Weighted cluster bounds for the t–Jz model on the triangular lattice at n = 1/2

Spin-½ electrons move on an infinite two-dimensional lattice, and the operators c are projected so that no site is doubly occupied. The bond vectors, in the lattice basis, are (1,0), (0,1), (1,1). Each site has six bonds.

  H = Σ_bonds [−t T_ij + Jz(Sᶻ_i Sᶻ_j − (1/4) n_i n_j)],

with T_ij = Σ_σ (c†_iσ c_jσ + h.c.), n_i = n_i↑ + n_i↓ and S_i the spin at i. Here t = 1 and Jz = 1. There are n = 1/2 electrons per site, with any magnetization, and e is the ground-state energy per site. How well do clusters of 2 to 10 sites bound e from below?

Bounds are rounded outwards (lower ones down, upper ones up), and a tiny safety margin can shift even round values. Unless stated otherwise, gaps and percentages come from the printed numbers.

Single bonds. First write H as a sum of two-site operators h.
  3 per cell: h = −T_12 + Sᶻ_1 Sᶻ_2 − 0.25 n_1 n_2. With N = 0 to 2 electrons the lowest levels are 0, −1 and −0.5.
A bond holds N = 1 on average, and that level lies on the levels' lower convex hull, so e ≥ 3 × [−1] = −3.0000.

Upper bounds come from trial states. Uncorrelated sites, filled at random, have energy −0.1875. A Fermi sea with one fixed spin direction on each site (a net spin of 0.25 per site) gives e ≤ −1.1553. Separate strips holding 5/6 of the bonds, in matrix-product states of bond dimension 120, give e ≤ −1.3312. A gap is the distance from a lower bound to −1.3312, relative to the energy −0.1875 + 1.3312 = 1.1437 gained over the uncorrelated sites.

Anderson's clusters. Averaging a ground state over the lattice's symmetries keeps its energy and gives equivalent terms equal means. So if a cluster operator h has the same total coefficient, for each type of term, as one cell of H − μ Σ n_i, then e − 0.5μ = ⟨h⟩, which is at least the lowest level λ of h over all sectors of particle number and Sᶻ. Each bound has its own best μ, and a cluster's means refer to a mixture of the lowest states of h with the right density. The table gives the lower bound on e when each total is shared equally, and when the shares are optimized. Sites are named by position, so 10 is the site at (1,0).
row | sites | shape | bonds | largest sector | equal weights | optimized | gap | seconds
(a) | 00 01 11 | triangle | 3 | 6 | −2.2501 | −2.2501 | 80% | <0.1
(b) | 00 01 10 11 | two triangles | 5 | 12 | −2.2672 | −2.2501 | 80% | <0.1
(c) | 00 01 02 11 12 | three triangles | 7 | 30 | −2.0013 | −1.9539 | 54% | 0.2
(d) | 00 01 02 11 12 22 | four triangles | 9 | 90 | −1.8334 | −1.8307 | 44% | 0.2
(e) | 00 01 10 11 12 21 | four triangles | 9 | 90 | −1.9225 | −1.7962 | 41% | 0.4
(f) | 00 01 10 11 12 21 22 | six triangles | 12 | 210 | −1.7859 | −1.6736 | 30% | 0.6
(g) | 00 01 02 10 11 12 21 22 | seven triangles | 14 | 560 | −1.7987 | −1.6716 | 30% | 4
(h) | 00 01 02 10 11 12 21 22 23 | eight triangles | 16 | 1680 | −1.7578 | −1.6662 | 29% | 9
(i) | 00 01 02 10 11 12 13 21 22 23 | ten triangles | 19 | 4200 | −1.7571 | −1.6531 | 28% | 15
With equal weights (b) and (g) each lose to some smaller cluster. Optimized, (f) with 7 sites beats every equal-weight row.

Number the sites as listed, from 1. Row (b) has bonds 12 13 14 24 34. Its optimized weights, at μ = 0, round to
  h = −2.18(T_12 + T_13 + T_24 + T_34)/4 − 0.82 T_14 + 2.44(Sᶻ_1 Sᶻ_2 + Sᶻ_1 Sᶻ_3 + Sᶻ_2 Sᶻ_4 + Sᶻ_3 Sᶻ_4)/4 + 0.56 Sᶻ_1 Sᶻ_4 − 0.75(n_1 n_2 + n_1 n_3 + n_2 n_4 + n_3 n_4)/4 + 0.07(n_1 + n_4)/2 − 0.07(n_2 + n_3)/2.
With 0, 1, 2, … electrons the lowest levels are about 0.00, −1.56, −2.250, −2.04, −1.22. The proved minimum gives e ≥ −2.2501.

Row (d) has bonds 12 14 23 24 25 35 45 46 56. Its optimized weights, at μ = −0.365, round to
  h = −2.052(T_12 + T_14 + T_23 + T_35 + T_46 + T_56)/6 − 0.948(T_24 + T_25 + T_45)/3 + 1.826(Sᶻ_1 Sᶻ_2 + Sᶻ_1 Sᶻ_4 + Sᶻ_2 Sᶻ_3 + Sᶻ_3 Sᶻ_5 + Sᶻ_4 Sᶻ_6 + Sᶻ_5 Sᶻ_6)/6 + 1.174(Sᶻ_2 Sᶻ_4 + Sᶻ_2 Sᶻ_5 + Sᶻ_4 Sᶻ_5)/3 − 0.947(n_1 n_2 + n_1 n_4 + n_2 n_3 + n_3 n_5 + n_4 n_6 + n_5 n_6)/6 + 0.197(n_2 n_4 + n_2 n_5 + n_4 n_5)/3 + 0.335(n_1 + n_3 + n_6)/3 + 0.03(n_2 + n_4 + n_5)/3.
The levels are about 0.00, −1.03, −1.648, −1.648, −1.648, −1.31, −0.64. The proved minimum gives e ≥ −1.6483 − 0.365 × 0.5 = −1.8308. A separate certificate, not shown, has less rounded coefficients, and its own minimum over all particle numbers gives −1.8307.

Row (e) has bonds 12 13 14 24 25 34 36 45 46. Its optimized weights, at μ = −0.19, round to
  h = −0.27(T_12 + T_13)/2 − 0.44 T_14 − 1.01(T_24 + T_34)/2 − 0.14(T_25 + T_36)/2 − 1.14(T_45 + T_46)/2 + 0.12(Sᶻ_1 Sᶻ_2 + Sᶻ_1 Sᶻ_3)/2 + 0.29 Sᶻ_1 Sᶻ_4 + 0.99(Sᶻ_2 Sᶻ_4 + Sᶻ_3 Sᶻ_4)/2 − 0.11(Sᶻ_2 Sᶻ_5 + Sᶻ_3 Sᶻ_6)/2 + 1.71(Sᶻ_4 Sᶻ_5 + Sᶻ_4 Sᶻ_6)/2 − 0.08(n_1 n_2 + n_1 n_3)/2 + 0.02 n_1 n_4 − 0.16(n_2 n_4 + n_3 n_4)/2 − 0.12(n_2 n_5 + n_3 n_6)/2 − 0.41(n_4 n_5 + n_4 n_6)/2 − 0.14 n_1 − 0.1(n_2 + n_3)/2 + 0.3 n_4 + 0.13(n_5 + n_6)/2.
The levels are about 0.00, −1.13, −1.701, −1.701, −1.701, −1.62, −1.31. The proved minimum gives e ≥ −1.7014 − 0.19 × 0.5 = −1.7964. A separate certificate with less rounded coefficients gives −1.7962.

Row (h) has bonds 12 14 15 23 25 26 36 45 47 56 57 58 68 69 78 89. In its certificate, at μ = −0.42, h is the sum over rows of the coefficient times the average of the operators.
operators | equal share | mean at equal shares (uncertified) | optimized coefficient, rounded
T_ij, total −3:
  T_12, T_78 | 1/8 | 0.49 | −0.06
  T_14, T_47 | 1/8 | 0.59 | −0.01
  T_15, T_57 | 1/8 | 0.52 | −0.79
  T_23, T_89 | 1/8 | 0.63 | −0.11
  T_25, T_58 | 1/8 | 0.38 | −0.87
  T_26, T_68 | 1/8 | 0.44 | −0.11
  T_36, T_69 | 1/8 | 0.55 | −0.16
  T_45 | 1/16 | 0.53 | −0.39
  T_56 | 1/16 | 0.33 | −0.5
Sᶻ_i Sᶻ_j, total 3:
  Sᶻ_1 Sᶻ_2, Sᶻ_7 Sᶻ_8 | 1/8 | −0.03 | 0.02
  Sᶻ_1 Sᶻ_4, Sᶻ_4 Sᶻ_7 | 1/8 | −0.04 | −0.09
  Sᶻ_1 Sᶻ_5, Sᶻ_5 Sᶻ_7 | 1/8 | −0.03 | 0.94
  Sᶻ_2 Sᶻ_3, Sᶻ_8 Sᶻ_9 | 1/8 | −0.03 | 0.1
  Sᶻ_2 Sᶻ_5, Sᶻ_5 Sᶻ_8 | 1/8 | −0.02 | 0.94
  Sᶻ_2 Sᶻ_6, Sᶻ_6 Sᶻ_8 | 1/8 | −0.04 | −0.14
  Sᶻ_3 Sᶻ_6, Sᶻ_6 Sᶻ_9 | 1/8 | −0.04 | 0.15
  Sᶻ_4 Sᶻ_5 | 1/16 | −0.03 | 0.5
  Sᶻ_5 Sᶻ_6 | 1/16 | −0.01 | 0.58
n_i n_j, total −0.75:
  n_1 n_2, n_7 n_8 | 1/8 | 0.21 | −0.03
  n_1 n_4, n_4 n_7 | 1/8 | 0.18 | 0.06
  n_1 n_5, n_5 n_7 | 1/8 | 0.20 | −0.16
  n_2 n_3, n_8 n_9 | 1/8 | 0.16 | −0.11
  n_2 n_5, n_5 n_8 | 1/8 | 0.24 | −0.23
  n_2 n_6, n_6 n_8 | 1/8 | 0.26 | 0.01
  n_3 n_6, n_6 n_9 | 1/8 | 0.19 | −0.1
  n_4 n_5 | 1/16 | 0.21 | −0.06
  n_5 n_6 | 1/16 | 0.26 | −0.13
n_i, total 0.42:
  n_1, n_7 | 2/9 | 0.49 | −0.07
  n_2, n_8 | 2/9 | 0.53 | 0.03
  n_3, n_9 | 2/9 | 0.46 | 0.12
  n_4 | 1/9 | 0.50 | −0.07
  n_5 | 1/9 | 0.51 | 0.36
  n_6 | 1/9 | 0.54 | 0.05
The levels are about 0.00, −0.93, −1.39, −1.434, −1.456, −1.459, −1.441, −1.415, −1.35, −1.19. The proved minimum gives e ≥ −1.4587 − 0.42 × 0.5 = −1.6687. A separate certificate with less rounded coefficients gives −1.6662. Equal weights let ⟨T_23⟩ exceed ⟨T_56⟩ by 0.30, and the optimum brings both to about 0.48.

Reweighting (h) gains 0.0916, or 21% of its gap at equal weights. By the unrounded bounds of separate runs, reweighting only T_ij gives 71% of that gain, only Sᶻ_i Sᶻ_j gives 15%, only n_i n_j gives 14% and only n_i gives 4%. Reweighting all but T_ij gives 47%, all but Sᶻ_i Sᶻ_j gives 77%, all but n_i n_j gives 97% and all but n_i gives 94%.

The gap 0.3350 of (h) splits among the terms of H by the difference of their uncertified means:
term | coefficient per site | mean in the bound | in the best trial state | part of the gap
T_ij | −3 | 0.4788 | 0.3679 | 0.3327
Sᶻ_i Sᶻ_j | 3 | −0.0239 | −0.0203 | 0.0108
n_i n_j | −0.75 | 0.2108 | 0.2221 | −0.0085

Result: −1.6531 ≤ e ≤ −1.3312, a gap of 28%. The lower bound comes from row (i), by a separate certificate that is not shown. The best mean-field energy found, −1.1553, is too high by 0.1759 to 0.4978.